Ground state of 23 particles with the Yukawa repulsion exp(−3r)/r in a 2D harmonic trap

23 identical classical particles move in 2 dimensions, each with the energy U = ρ²/2 at distance ρ from the centre. Each of the 253 pairs adds v = exp(−3r)/r, with r the straight-line distance. Enclose the lowest energy E₀ over all configurations.

Bounds are rounded outwards (lower ones down, upper ones up). Gaps come from the printed bounds.

The tangent in r² at r = 1.31 gives v ≥ 0.051958 − 0.02154r² (rounded outwards). As Σ_pairs r² ≤ 23 Σρ², each particle is left with U − 0.49542ρ² ≥ 0, and E₀ ≥ 13.1. A regular 23-gon at ρ = 1.48 has the distances 0.403, 0.799, 1.179, 1.538, 1.868, 2.163, 2.418, 2.628, 2.789, 2.898, 2.953. Unrounded, they give v = 0.740, 0.114, 0.0247, 0.00645, 0.00197, 0.000702, 0.000292, 0.000143, 8.33×10⁻⁵, 5.78×10⁻⁵, 4.81×10⁻⁵, with U = 1.0952, so E₀ ≤ 45.7.

The best of 600 numerical descents (one mirror line), with its particles grouped by ρ, and with distances and energies from the unrounded positions:
particles | ρ | azimuths φ (°) | nearest r | ΣU | Σv within
3 | 0.356 | 29 148 271 | 0.609 | 0.190 | 0.768
8 | 0.8 to 0.96 | 29 77 121 166 209 253 298 342 | 0.61 to 0.66 | 3.215 | 1.653
12 | 1.46 to 1.62 | 0 29 59 89 118 148 181 209 238 271 301 330 | 0.66 to 0.72 | 14.009 | 1.500
Pairs between rows add 2.672 (1 with 2), 0.340 (1 with 3), 3.449 (2 with 3). The total, verified and rounded up, gives E₀ ≤ 27.796.

Let K(x, x′) = Σ_m K_m(ρ, ρ′) cos m(φ − φ′). If each K_m is a positive semidefinite form in a few functions of ρ, then Σ_ij K, with i = j included, is a sum of squares. Subtracting it and sharing the one-body terms among the pairs gives E₀ ≥ 253 min [v − 2K(x, x′) + W(x) + W(x′)] with W = [U − K(x, x)]/22. With functions adapted to the trial configuration above, a semidefinite program picks K at sampled positions, and the minimum is then bounded rigorously on small cells, and far out by the growth of U. Its dual, the relaxed optimum, is a pair distribution that no configuration need have. The table gives its (uncertified) particle count and mean ρ in zones cut midway between the rows above. Gaps are relative to 23a|v′(a)| = 14.3, with a = 0.661 the median nearest distance.
functions for m = 0, 1, … | relaxed optimum | lower bound | gap | seconds
3 2 1 1 1 | 0.59 at 0.44, 18.38 at 0.82, 4.03 at 1.64 | 18.58 | 64% | 7.0
4 3 2 2 2 1 1 | 4.77 at 0.49, 6.91 at 0.93, 11.32 at 1.39 | 23.89 | 27% | 5.1
6 4 4 3 3 3 2 2 1 1 1 | 2.14 at 0.31, 8.68 at 0.83, 12.18 at 1.48 | 27.000 | 5.6% | 8.5
8 6 6 5 5 4 4 4 3 3 2 2 2 1 1 1 | 3.19 at 0.38, 7.94 at 0.91, 11.87 at 1.52 | 27.641 | 1.1% | 11
10 9 8 8 7 7 6 6 5 5 5 4 4 3 3 2 2 2 2 1 1 1 | 2.9 at 0.36, 8.22 at 0.9, 11.88 at 1.53 | 27.709 | 0.61% | 30

A harmonic costs nothing on a thin ring where its own sum vanishes. On the trial's largest row, the unrounded angles give Σ_ij cos m(φ − φ′) = 0.01, 0.0008, 0.05, 0.13, 0.01, 4×10⁻⁵, 0.03, 0.49, 0.32, 0.002, 1.19, 136.89, 2.21, 0.14 for m = 1 to 14. Of the best kernel's gap of 0.087 (with shares from unrounded values), 21% is the trial's Σ_ij K, led by m = 4 (4%) and m = 8 (4%). Passing from sampled positions to whole cells loses 42%, and the rest is pairs above the minimum.

The number n of particles with ρ < 1.1875 is 11 in the trial and 11.12 in the best kernel's relaxed optimum. Once n is fixed, pairs with two, one or no particles there can have separate minima. For n = 11 a new kernel gives 55 × 0.10936 + 132 × 0.109593 + 66 × 0.109745 ≥ 27.724. One more kernel is made for n = 0 to 10 together and one for n = 12 to 23 together (90 s in all), and each n takes the best bound from any kernel, the earlier ones included:
n | E, at least
0 to 8 | 27.802
9 | 27.772
10 | 27.742
11 | 27.724
12 | 27.738
13 | 27.770
14 to 23 | 27.802
Bounds above 27.796 rule out all but n = 9 to 13 for a ground state. In all, 27.724 ≤ E₀ ≤ 27.796, a gap of 0.50% against the tangent's 103%.